Lowest level of a nonomino with hard, free and attractive walls

· A · ·
B C D E
F G H ·
I · · ·

In the union of these 9 unit squares, a particle has the energy ∫|∇ψ|² + ∮αψ², so that ∂ψ/∂n + αψ = 0 on the boundary. Here α = −2 along the bottom of E; α = 0 (free, or Neumann) along the bottom of GH, the left of A and the top of DE; and α = ∞ (hard, ψ = 0) on every other wall. Bound the lowest eigenvalue λ, in the continuum, and decide its sign. Also bound s = ∫ψ² over the wall with α = −2, for the normalized ground state.

Bounds are rounded outwards (lower ones down, upper ones up). Gaps and the bounds on s come from the printed numbers.

Along a straight run of squares, the energy per unit probability is at least the lowest level of an interval with the same length and end coefficients.

direction | runs | length | α at the ends | level ≥
along x | A | 1 | 0, ∞ | 2.4674
along x | BCDE | 4 | ∞, ∞ | 0.6168
along x | FGH | 3 | ∞, ∞ | 1.0966
along x | I | 1 | ∞, ∞ | 9.8696
along y | ACG | 3 | 0, ∞ | 0.2741
along y | BFI | 3 | ∞, ∞ | 1.0966
along y | DH | 2 | 0, 0 | 0
along y | E | 1 | −2, 0 | −4.2657

No square's two runs are cheaper than E's, so slicing gives λ ≥ −3.6489.

From above, try a piecewise bilinear ψ with these corner values:

 ·  0  0  ·  ·
 0  0  0  9  0
 0 12 16  0  0
 0  0 20  0  ·
 0  0  ·  ·  ·

Summed over A to I, ∫|∇ψ|² = (0 + 576 + 1216 + 772 + 324 + 576 + 1216 + 1984 + 0)/6 = 3332/3 and ∫ψ² = (0 + 576 + 2368 + 1636 + 324 + 576 + 5728 + 3904 + 0)/36 = 3778/9. The integral of ψ² is 0 where α = −2. So λ ≤ 4998/1889 ≤ 2.646.

Hersch's method gives each shared edge its own number p, and adds p∫ψ² over that edge to the energy on one side and −p∫ψ² on the other, which changes nothing in total. Each square then separates into intervals with these Robin coefficients at their ends (α at walls), and λ is at least the lowest square's level. The table gives each interval's two coefficients and its ground state, with rounded constants and coordinates measured within the square, and adds up the exact levels, each rounded down.

square | x ends: ground state | y ends: ground state | level ≥
A | (0, ∞): cos(πx/2) | (−1.7, ∞): sinh(1.55(1−y)) | 2.4674 − 2.4173 = 0.0501
B | (∞, −1.5): sinh(1.29x) | (−0.3, ∞): sin(1.35(1−y)) | −1.6586 + 1.8293 = 0.1707
C | (1.5, −1.2): sinh(1.17x + 1.0) | (0.2, 1.7): cos(1.15y − 0.17) | −1.3738 + 1.3198 = −0.0540
D | (1.2, −1.1): sinh(1.09x + 1.5) | (1.7, 0): cos(1.03(1−y)) | −1.1834 + 1.0552 = −0.1282
E | (1.1, ∞): sin(2.06(1−x)) | (−2, 0): cosh(2.07(1−y)) | 4.2479 − 4.2657 = −0.0178
F | (∞, −1.5): sinh(1.29x) | (3.1, 0.3): sin(1.37y + 0.42) | −1.6586 + 1.8773 = 0.2187
G | (1.5, −0.5): sin(0.432x + 0.28) | (0, −0.2): cosh(0.463y) | 0.1869 − 0.2141 = −0.0272
H | (0.5, ∞): sin(1.84(1−x)) | (0, −1.7): cosh(1.80y) | 3.3730 − 3.2266 = 0.1464
I | (∞, ∞): sin(πx) | (∞, −3.1): sinh(3.09y) | 9.8696 − 9.5303 = 0.3393

Hence λ ≥ −0.1282, set by D. Subdividing tightens this. Each row below uses the optimal p on its grid for the lower bound, and Rayleigh–Ritz with piecewise biquadratic functions for the upper one. The best trial state's kinetic energy is 3.35. Graded parts grow as 1:3:5:… from both ends.

parts per side | numbers p | functions | lower | upper | gap/kinetic energy | time
1 | 10 | 29 | −0.0462 | 1.7774 | 54% | 7 ms
2 equal | 56 | 133 | 0.4030 | 1.5850 | 35% | 20 ms
4 graded | 256 | 557 | 0.8345 | 1.3699 | 16% | 40 ms
8 graded | 1088 | 2269 | 1.0504 | 1.2791 | 6.8% | 0.1 s
16 graded | 4480 | 9149 | 1.1478 | 1.2427 | 2.8% | 0.6 s

The attraction is too weak to pull λ below zero, which row 2 above is the first to prove.

If α = −2 is changed to β, the old ground state shows that the new level is at most 1.2427 + (β + 2)s.

β | lower | upper | hence
−3 | −1.94 | −1.69 | s ≤ 3.19
−2.2 | 0.806 | 0.977 | s ≤ 2.19
−1.8 | 1.30 | 1.42 | s ≥ 0.286
−1 | 1.543 | 1.609 | s ≥ 0.300

The best biquadratic trial state has s = 1.06.